Closed walks for free fermions on a truncated tetrahedron

Each site has one fermion mode, and the number of particles is free. Enclose the lowest eigenvalue E₀ of
  (a) H = (−c₁†c₂ − c₁†c₃ − 3c₁†c₁₀ − c₂†c₃ − 3c₂†c₇ − 3c₃†c₄ − c₄†c₅ − c₄†c₁₂ − 3c₅†c₆ − c₅†c₁₂ − c₆†c₇ − c₆†c₈ − c₇†c₈ − 3c₈†c₉ − c₉†c₁₀ − c₉†c₁₁ − c₁₀†c₁₁ − 3c₁₁†c₁₂ + h.c.)
  (b) H = (−c₁†c₂ − c₁†c₃ + c₁†c₁₀ − c₂†c₃ + c₂†c₇ + c₃†c₄ − c₄†c₅ − c₄†c₁₂ + c₅†c₆ − c₅†c₁₂ − c₆†c₇ − c₆†c₈ − c₇†c₈ + c₈†c₉ − c₉†c₁₀ − c₉†c₁₁ − c₁₀†c₁₁ + c₁₁†c₁₂ + h.c.) + c₁†c₁ + c₂†c₂ + c₃†c₃ + c₄†c₄ + c₅†c₅ + c₆†c₆ + c₇†c₇ + c₈†c₈ + c₉†c₉ + c₁₀†c₁₀ + c₁₁†c₁₁ + c₁₂†c₁₂

Bounds, including intermediate ones, are rounded outwards (lower ones down, upper ones up). Percentages come from the rounded numbers as printed.

(a) Let T be the one-particle matrix. Filling its negative levels gives E₀ = (tr T − S)/2, with S = tr |T|. S is bounded through the traces of powers of T, which are sums over closed walks. Here tr T = 0. Applied to each site's unit vector, T, T² and T³ give
  site 1 (and 2, 3, 4, 5, 6, 7, 8, 9, 10, 11, 12, in another order): (0, −1, −1, 0, 0, 0, 0, 0, 0, −3, 0, 0), (11, 1, 1, 3, 0, 0, 3, 0, 3, 0, 3, 0), (−2, −21, −21, −3, −3, −3, −3, −12, −3, −39, −3, −12)
Their squared norms add up to tr T² = 12·11 = 132, tr T⁴ = 12·159 = 1908 and tr T⁶ = 12·2749 = 32988. By Hölder's inequality, √((tr T²)³/tr T⁴) ≤ S ≤ √(n tr T²) for n sites. That is √(132³/1908) ≤ S ≤ √(12·132), or 34.7193 ≤ S ≤ 39.7995.

By the rows' sums of absolute values, every level has a size x between 0 and 5. Sum over the levels a polynomial that is nonnegative there, and whose only odd power is x:
  (x − 3)²(5 − x)(x + 11) = −x⁴ + 82x² − 384x + 495, so S ≤ (−1908 + 82·132 + 495·12)/384 = 619/16 = 38.6875
  (x² − 7x + 11)²(x² + 14x + 60) = x⁶ − 65x⁴ + 2225x² − 7546x + 7260, so S ≤ (32988 − 65·1908 + 2225·132 + 7260·12)/7546 ≤ 38.4029
Finally, E₀ = −S/2.

Hence −19.2015 ≤ E₀ ≤ −17.3596, a gap of 11% of the upper bound's depth below the spectrum's mean (at 0). Numerically (uncertified) E₀ ≈ −19.1168, so the upper bound has 95% of the slack.

(b) Here tr T = 12. Applied to each site's unit vector, T, T² and T³ give
  site 1 (and 2, 3, 4, 5, 6, 7, 8, 9, 10, 11, 12): (1, −1, −1, 0, 0, 0, 0, 0, 0, 1, 0, 0), (4, −1, −1, −1, 0, 0, −1, 0, −1, 2, −1, 0), (8, −5, −5, −2, 1, 1, −2, 0, −2, 8, −2, 0)
So tr T² = 12·4 = 48, tr T⁴ = 12·26 = 312 and tr T⁶ = 12·196 = 2352. By Hölder's inequality, √(48³/312) ≤ S ≤ √(12·48), or 18.8271 ≤ S ≤ 24.

Now x ≤ 4:
  (x − 2)²(4 − x)(x + 8) = −x⁴ + 44x² − 144x + 128, so S ≤ (−312 + 44·48 + 128·12)/144 = 139/6 ≤ 23.1667
  (x² − 4x + 3)²(x² + 8x + 19) = x⁶ − 23x⁴ + 235x² − 384x + 171, so S ≤ (2352 − 23·312 + 235·48 + 171·12)/384 = 709/32 ≤ 22.1563
  x(2x − 5)²(4 − x)(36x² + 324x + 845) = −144x⁶ + 4504x⁴ − 56325x² + 84500x, so S ≥ (144·2352 − 4504·312 + 56325·48)/84500 ≥ 19.3732
Finally, E₀ = (12 − S)/2.

Hence −5.0782 ≤ E₀ ≤ −3.6866, a gap of 14% of the upper bound's depth below the spectrum's mean (at 6). Numerically E₀ ≈ −4.6847, so the upper bound has 72% of the slack.